Quantum Max Cut on a graph with 6 vertices and 7 edges, with weights

On 6 qubits, hᵢⱼ = (1 − SWAPᵢⱼ)/2 projects on a singlet. Bound the top eigenvalue λ of Σ w hᵢⱼ over the 7 edges:
w = 3 on 1–2, 3–4, 3–6, 4–5, 5–6
w = 2 on 3–5
w = 1 on 2–3

Bounds are rounded outwards (lower ones down, upper ones up). Percentages come from the printed bounds, and the share of λ that the matching achieves is rounded down.

Any state's score bounds λ from below. A maximum cut, {1,3,5} | {2,4,6}, misses 3–5, and scores 16/2 as a product state. Singlets on the matching 1–2, 3–6, 4–5 leave 1/4 on the other edges, and score 9 + 9/4 = 11.25.

From above, a star of d edges has Σh ≤ (d+1)/2, so the positive parts of 2⟨h⟩ − 1 form a fractional matching. Its dual, yᵢ + yⱼ ≥ w with y = 3 on {2}, 2 on {4,6} and 1 on {3,5} (0 elsewhere), gives λ ≤ (18 + 9)/2 = 13.5.

Squares of Hermitian operators are nonnegative, and expand by h² = h and {hᵢⱼ, hᵢₖ} = (hᵢⱼ + hᵢₖ − hⱼₖ)/2. Images are under (4 6).
  (9 − 8h₁₂ − 2h₂₃)² = 81 − 72h₁₂ − 24h₂₃ − 8h₁₃, weight 1
  (3 − 2(h₃₄ + h₄₅))² = 9 − 6(h₃₄ + h₄₅) − 2h₃₅, weight 12, 2 images
The weighted sum is ≥ 0, with constant 81 + 2×12×9 = 297. Dropping non-edges, each coefficient of −h should reach 24w:
  1–2: 72
  2–3: 24
  3–4, 3–6: 12×6 = 72
  3–5: 2×12×2 = 48
  4–5, 5–6: 12×6 = 72
So λ ≤ 297/24 = 12.375.

Diagonalization certifies 12.28214 ≤ λ ≤ 12.28215. Measured from the lower end, the stars are 9.9% off and these squares 0.76%. At level k of a hierarchy, a semidefinite program finds the best sum of squares of degree-k polynomials in Paulis or swaps:
  Pauli level 1 (11 moments): λ ≤ 15.0001, 22% off
  swap level 1 (38 moments): λ ≤ 12.28215, <0.001% off
  Pauli level 2 (38 moments): λ ≤ 12.28215, <0.001% off
  swap level 2 (47 moments, 0.1 s): λ ≤ 12.28215, <0.001% off

Total spin 3 scores 0. For each lower total spin S, the top eigenvalue, and its bound from swap level 1 with ⟨hS²⟩ = S(S+1)⟨h⟩ imposed:
  S = 2, irrep [5,1], dimension 6 − 1 = 5: x/2 ≈ 6.192, where x⁴ − 30x³ + 297x² − 1020x + 540 = 0; bound 6.192
  S = 1, irrep [4,2], dimension 15 − 6 = 9: 9.531; bound 10.009
  S = 0, irrep [3,3], dimension 20 − 15 = 5: x/2 ≈ 12.282, where x³ − 48x² + 711x − 3324 = 0; bound 12.283
Only S = 0 has a bound reaching λ.

By the printed squares alone, the matching achieves 11.25/12.375 ≥ 90.9% of λ.